The first gap of the optical superlattice −cos 2x + cos 4x

An atom on the infinite line has H = −d²/dx² + V with V = −cos 2x + cos 4x, of period π, in recoil units. Bound the gap between bands 1 and 2.

Bounds are rounded outwards (lower ones down, upper ones up). Percentages, and bounds on the gap for this V, come from the printed numbers.

V is even, so by Floquet theory gap n lies between the levels aₙ and bₙ that grow out of cos nx and sin nx. Here they are a₁ and b₁, of antiperiod π. Subdividing the period proves V ≥ v = −1.13, against −2 from the amplitudes alone.

a₁ is the lowest level among cos x, cos 3x, cos 5x, …, where
V cos x = −0.5 cos x + 0.5 cos 5x
V cos 3x = −0.5 cos 5x + 0.5 cos 7x
V cos 5x = 0.5 cos x − 0.5 cos 3x − 0.5 cos 7x + 0.5 cos 9x
Twice the mean of f(H − E)g, for f and g up to cos 5x, is the matrix

  [0.5 − E, 0, 0.5]
  [0, 9 − E, −0.5]
  [0.5, −0.5, 25 − E]

At E = 0.4898 its pivots in Gaussian elimination (exact in sign) are 0.0102, 8.51 and −0.0290. As one is negative, min–max gives a₁ < 0.4898. On the omitted waves H − E ≥ q² + v − E, where q ≥ 7 is the wave number. So the Schur complement is at least the matrix minus Σ uuᵀ/(q² + v − E), with u each wave's column of couplings. For the lower bound take E = 0.4897:

omitted | u | denominator
cos 7x | (0, 0.5, −0.5) | 49 − 1.13 − 0.4897 = 47.3803
cos 9x | (0, 0, 0.5) | 81 − 1.13 − 0.4897 = 79.3803

The entries that change are
(2, 2): 8.5103 − 0.25/47.3803 ≈ 8.50502
(2, 3): −0.5 + 0.25/47.3803 ≈ −0.49472
(3, 3): 24.5103 − 0.25/47.3803 − 0.25/79.3803 ≈ 24.50187

The pivots become 0.0103, 8.51 and 0.201. As none is negative, a₁ ≥ 0.4897.

b₁ is the lowest level among sin x, sin 3x, sin 5x, …, where
V sin x = 0.5 sin x − sin 3x + 0.5 sin 5x
V sin 3x = −sin x − 0.5 sin 5x + 0.5 sin 7x
V sin 5x = 0.5 sin x − 0.5 sin 3x − 0.5 sin 7x + 0.5 sin 9x
Up to sin 5x the matrix is

  [1.5 − E, −1, 0.5]
  [−1, 9 − E, −0.5]
  [0.5, −0.5, 25 − E]

At E = 1.3611 its pivots are 0.139, 0.439 and −0.0238. As one is negative, b₁ < 1.3611. For the lower bound take E = 1.3609:

omitted | u | denominator
sin 7x | (0, 0.5, −0.5) | 49 − 1.13 − 1.3609 = 46.5091
sin 9x | (0, 0, 0.5) | 81 − 1.13 − 1.3609 = 78.5091

The entries that change are
(2, 2): 7.6391 − 0.25/46.5091 ≈ 7.63372
(2, 3): −0.5 + 0.25/46.5091 ≈ −0.49462
(3, 3): 23.6391 − 0.25/46.5091 − 0.25/78.5091 ≈ 23.63054

The pivots become 0.139, 0.445 and 0.222. As none is negative, b₁ ≥ 1.3609.

So 0.8711 ≤ b₁ − a₁ ≤ 0.8714. With other numbers of waves in each sector:

waves | a₁ | b₁ | uncertainty/gap | time
1 | [0.489, 0.501] | [1.33, 1.51] | 22% | 2 ms
2 | [0.489, 0.501] | [1.3606, 1.3690] | 2.3% | 2 ms
3 | [0.4897846, 0.4897880] | [1.36097, 1.36110] | 0.015% | 3 ms
4 | [0.4897847, 0.4897861] | [1.36097788, 1.36097879] | 0.00027% | 3 ms

The gap therefore lies in [0.87119178, 0.87119409]. Against b₁ ≈ 1.36097790 (from a more precise calculation), the upper bound from three waves, 1.36109207, is 0.00011417 too high and the lower one, 1.36097496, is 0.00000294 too low. Using the smallest denominator throughout would leave it 0.00000367 too low. Aronszajn's projection of V − v on the same waves leaves it 0.00000141 too low.

A band's Wannier function is centred on x = 0 if its two edges have the same parity, and on π/2 otherwise (Kohn, Zak). Certified with up to 24 waves, and rounded outwards:

band | bottom | top | centre
1 | a₀ ≥ −0.14 | a₁ ≤ 0.49 | 0
2 | b₁ ≥ 1.36 | b₂ ≤ 3.48 | 0
3 | a₂ ≥ 4.57 | a₃ ≤ 8.98 | 0

Changing one amplitude:

amplitude of cos 4x | a₁ − b₁
−1 | [−1.12, −1.11]
0 | [−0.997, −0.996]
0.5 | [−0.934, −0.933]
1 | [−0.872, −0.871]
2 | [−0.750, −0.749]
3 | [−0.637, −0.636]